Frustrating spins 1/2 on a 9-site fragment of the face-centred cubic lattice

All 9 sites have spin s = 1/2. H = Σ J Sᵢ·Sⱼ over 18 bonds:
J = 1 on 1–2, 1–5, 2–6, 3–5, 4–5, 4–7, 5–6, 5–8, 5–9, 7–9
J = x on 1–3, 1–4, 1–6, 3–6, 4–8, 4–9, 6–9, 8–9
As x rises from 0, bound the first point x* at which the ground state's total spin changes.

Bounds are rounded outwards (lower ones down, upper ones up), and the intercepts and slopes of the states' lines are rounded up. Percentages come from the printed bounds.

Write H = A + xB. For x ≤ 0, Lieb–Mattis applies to the sublattices {1,3,4,6,8,9} and {2,5,7}, of spins 6×1/2 = 3 and 3×1/2 = 3/2, so S = 3/2. Let E be the lowest energy with S = 3/2, and F that of the other 4 sectors. Certified diagonalization (<0.1 s) gives, at x = 0:
S | multiplets | energy ≥ | slope ⟨B⟩ ≤
1/2 | 42 | −3.382 | 0.840
3/2 | 48 | −3.827 | 1.626
5/2 | 27 | −2.548 | 1.882
7/2 | 8 | −1.082 | 1.997
9/2 | 1 | 2.499 | 2.001

Split B into solvable pieces, with S(…) summing spins:
  0.5 S(1,3,6)² ≥ 0.5×(1/2)×(3/2) = 0.375; likewise S(4,8,9)²
  S₁·S₄ ≥ −(1/2)×(1/2 + 1) = −0.75; likewise S₆·S₉
Subtract the squares' s(s+1) terms, 3×0.75 = 2.25. So B ≥ 2×0.375 − 2×0.75 − 2.25 = −3. By Weyl, F ≥ −3.382 − 3x while E's state at x = 0 gives E ≤ −3.826 + 1.626x, so x* ≥ 0.444/4.626 ≥ 0.0959.

E and F are concave, so they lie above their chords and below their states' lines ⟨A⟩ + x⟨B⟩. The spin holds while one of E's lines is under F's chords, and has changed once one of F's lines is under E's chords. A coarse scan first finds the spin changed at x = 0.5, so start there.
x = 0.5: E ≥ −3.133 with line −3.633 + 1.003x, and F ≥ −3.459 (S = 1/2) with line −3.132 − 0.651x.
  −3.826 + 1.626x minus F's chord is −0.444 at 0 and 0.446 at 0.5, so x* ≥ 0.5×0.444/0.89 ≥ 0.249.
  −3.132 − 0.651x minus E's chord is 0.695 at 0 and −0.3245 at 0.5, so x* ≤ 0.5×0.695/1.0195 ≤ 0.341.
x = 0.3: E ≥ −3.374 with line −3.782 + 1.365x, and F ≥ −3.353 (S = 1/2) with line −3.234 − 0.393x.
  [0, 0.3] is safe: at worst, at 0.3, −3.372 < −3.353.
  −3.782 + 1.365x minus F's chord is −0.0195 at 0.3 and 0.3595 at 0.5, so x* ≥ 0.3 + 0.2×0.0195/0.379 ≥ 0.3102.
  −3.234 − 0.393x minus E's chord is 0.0221 at 0.3 and −0.2975 at 0.5, so x* ≤ 0.3 + 0.2×0.0221/0.3196 ≤ 0.3139.
x = 0.315: E ≥ −3.3531 with line −3.7767 + 1.345x, and F ≥ −3.3589 (S = 1/2) with line −3.2277 − 0.416x.
  −3.7767 + 1.345x minus F's chord is −0.0202 at 0.3 and 0.005875 at 0.315, so x* ≥ 0.3 + 0.015×0.0202/0.026075 ≥ 0.3116.
  −3.2277 − 0.416x minus E's chord is 0.0215 at 0.3 and −0.00564 at 0.315, so x* ≤ 0.3 + 0.015×0.0215/0.02714 ≤ 0.3119.

So 0.3116 ≤ x* ≤ 0.3119. The width is 0.096% of the lower end, and Weyl's bound reached 31% of that end. To first order in x, S = 1/2 would cross at (−3.382 + 3.827)/(1.626 − 0.84) ≈ 0.566. Classical spins start to cant near 0.250. Further diagonalization finds a ground state with S = 1/2 at x = 0.313, 0.5, 1, 1.5, 2, 3, 5 and 10.